Three lower bounds compared for a well between two plateaus

(a) A particle on the line has H = −d²/dx² + V with V = 60 tanh⁴x + 2 tanh²x + tanh x (ħ²/2m = 1). E₀ is its lowest energy. Bound E₀ by a solvable potential, by a factorization and by Temple's inequality.
(b) As in (a), with V = 60 tanh⁴x + 2 tanh²x + 9 tanh x.

Bounds are rounded outwards (lower ones down, upper ones up), and energy variances are rounded up. Gaps, percentages and ratios of misses come from the rounded numbers as printed.

(a) Put t = tanh x ∈ (−1, 1), so that t′ = 1 − t² and V = 60t⁴ + 2t² + t, which tends to 61 on the left and 63 on the right.

The Rosen–Morse potential V₀ = 130t²/9 + 10t/9 has levels eₙ = 130/9 − (10/3 − n)² − (25/81)/(10/3 − n)² while 10/3 − n > √5/3, and a continuum from 40/3. Since
  V − V₀ + 41/54 = 60t⁴ − 112t²/9 − t/9 + 41/54 = (t − 1/3)²[60(t + 1/3)² + 1/6] + 13t²/18 ≥ 0
min–max gives E₀ ≥ 119/36 − 41/54 = 275/108.

For real W(x), integrating ‖ψ′ + Wψ‖² by parts gives H = A†A + U, with A = d/dx + W and U = V + W′ − W². As A†A ≥ 0, E₀ ≥ inf U, and a number lies under U if the difference can be written with no negative term. With W = bt³ + at, U = −b²t⁶ + (−2ab − 3b + 60)t⁴ + (−a² − a + 3b + 2)t² + t + a, and inf U is largest near a = 3.50 and b = 4.10. For W = 4t³ + 7t/2,
  W′ = −12t⁴ + 17t²/2 + 7/2 and W² = 16t⁶ + 28t⁴ + 49t²/4
  U = −16t⁶ + 20t⁴ − 7t²/4 + t + 7/2
  U − 1543/486 = −16t⁶ + 20t⁴ − 7t²/4 + t + 79/243 = (t + 1/3)²[(t − 1/3)²[16(t + 1)(1 − t) + 4/9] + 8/27] + (65/36)(t + 2/9)² ≥ 0
so E₀ ≥ 1543/486 > 3.17.

Let E₁ be the bottom of the rest of the spectrum. The Rosen–Morse potential V₀ = 30t² + 5t/3 has levels eₙ = 30 − (5 − n)² − (25/36)/(5 − n)² while 5 − n > √30/6, and a continuum from 85/3. Since
  V − V₀ + 4 = 60t⁴ − 28t² − 2t/3 + 4 = 60(t² − 1/4)² + 2(t − 1/6)² + 7/36 ≥ 0
min–max gives E₁ ≥ 8039/576 − 4 = 5735/576 > 29/3. If E₁ ≥ ρ, then (H − E₀)(H − ρ) ≥ 0, so a state of mean energy η < ρ and variance σ² gives Temple's bounds η − σ²/(ρ − η) ≤ E₀ ≤ η.

For ψ = φ = (sech x)^(9/2), (H − 9/2)ψ = (60t⁴ − 91t²/4 + t)φ. Averaging over the normalized φ², (n + 9)⟨tⁿ⁺¹⟩ = n⟨tⁿ⁻¹⟩, so ⟨t⟩ = 0, ⟨t²⟩ = 1/10, ⟨t³⟩ = 0, ⟨t⁴⟩ = 1/40, ⟨t⁵⟩ = 0, ⟨t⁶⟩ = 1/112 and ⟨t⁸⟩ = 1/256. Then
  (ψ, (H − 9/2)ψ) = ⟨60t⁴ − 91t²/4 + t⟩ = 3/2 − 91/40 = −31/40
  ‖(H − 9/2)ψ‖² = ⟨3600t⁸ − 2730t⁶ + 120t⁵ + 8281t⁴/16 − 91t³/2 + t²⟩ = 225/16 − 195/8 + 8281/640 + 1/10 = 349/128
so η = 9/2 − 31/40 = 149/40 and σ² = 349/128 − (31/40)² = 6803/3200. Thus E₀ ≥ 149/40 − (6803/3200)/(29/3 − 149/40) = 38413/11408 > 3.36.

So 3.36 ≤ E₀ ≤ 3.73, a gap of 9.9% of the zero-point energy (3.73). Numerically (uncertified) E₀ ≈ 3.655. On the same scale the lower bounds 2.54, 3.17 and 3.36 miss it by 30%, 13% and 7.9%, and the upper by 2.0%. Here Temple's inequality comes 0.485/0.295 ≈ 1.6 times closer than the factorization.

(b) Put t = tanh x ∈ (−1, 1), so that t′ = 1 − t² and V = 60t⁴ + 2t² + 9t, which tends to 53 on the left and 71 on the right.

The Rosen–Morse potential V₀ = 20t² + 8t has levels eₙ = 20 − (4 − n)² − 16/(4 − n)² while 4 − n > 2, and a continuum from 12. Since
  V − V₀ + 9/5 = 60t⁴ − 18t² + t + 9/5 = 60(t² − 1/6)² + 2(t + 1/4)² + 1/120 ≥ 0
min–max gives E₀ ≥ 3 − 9/5 = 6/5.

With W = kt³ + bt + a, U = −k²t⁶ + (−2bk − 3k + 60)t⁴ − 2akt³ + (−b² − b + 3k + 2)t² + (9 − 2ab)t + b − a², and inf U is largest near a = 0.997, b = 3.88 and k = 3.42. For W = 7t³/2 + 15t/4 + 1,
  W′ = −21t⁴/2 + 27t²/4 + 15/4 and W² = 49t⁶/4 + 105t⁴/4 + 7t³ + 225t²/16 + 15t/2 + 1
  U = −49t⁶/4 + 93t⁴/4 − 7t³ − 85t²/16 + 3t/2 + 11/4
  U − 6173/2916 = (t + 1/3)²[(1 − t)[(t − 1/2)²(49t/4 + 43/3) + 2(t − 61/64)² + 11149/55296] + 31/324] + 281t²/432 ≥ 0
so E₀ ≥ 6173/2916 > 2.11.

The Rosen–Morse potential V₀ = 42t² + 9t has levels eₙ = 42 − (6 − n)² − (81/4)/(6 − n)² while 6 − n > 3√2/2, and a continuum from 33. Since
  V − V₀ + 20/3 = 60t⁴ − 40t² + 20/3 = 60(t² − 1/3)² ≥ 0
min–max gives E₁ ≥ 1619/100 − 20/3 = 2857/300 > 19/2.

For ψ = φ = e^(−x) sech⁵x, (H − 4)ψ = (60t⁴ − 28t² − t)φ. Averaging over the normalized φ², (n + 10)⟨tⁿ⁺¹⟩ = n⟨tⁿ⁻¹⟩ − 2⟨tⁿ⟩, so ⟨t⟩ = −1/5, ⟨t²⟩ = 7/55, ⟨t³⟩ = −3/55, ⟨t⁴⟩ = 27/715, ⟨t⁵⟩ = −3/143, ⟨t⁶⟩ = 1/65 and ⟨t⁸⟩ = 7/935. Then
  (ψ, (H − 4)ψ) = ⟨60t⁴ − 28t² − t⟩ = 324/143 − 196/55 + 1/5 = −157/143
  ‖(H − 4)ψ‖² = ⟨3600t⁸ − 3360t⁶ − 120t⁵ + 784t⁴ + 56t³ + t²⟩ = 5040/187 − 672/13 + 360/143 + 21168/715 − 168/55 + 7/55 = 10831/2431
so η = 4 − 157/143 = 415/143 and σ² = 10831/2431 − (157/143)² < 3.25. Thus E₀ ≥ 415/143 − 3.25/(19/2 − 415/143) > 2.40.

So 2.40 ≤ E₀ ≤ 2.91, a gap of 11% of the zero-point energy (4.84). Numerically (uncertified) E₀ ≈ 2.794. On the same scale the lower bounds 1.20, 2.11 and 2.40 miss it by 33%, 14% and 8.1%, and the upper by 2.4%. Here Temple's inequality comes 0.684/0.394 ≈ 1.7 times closer than the factorization.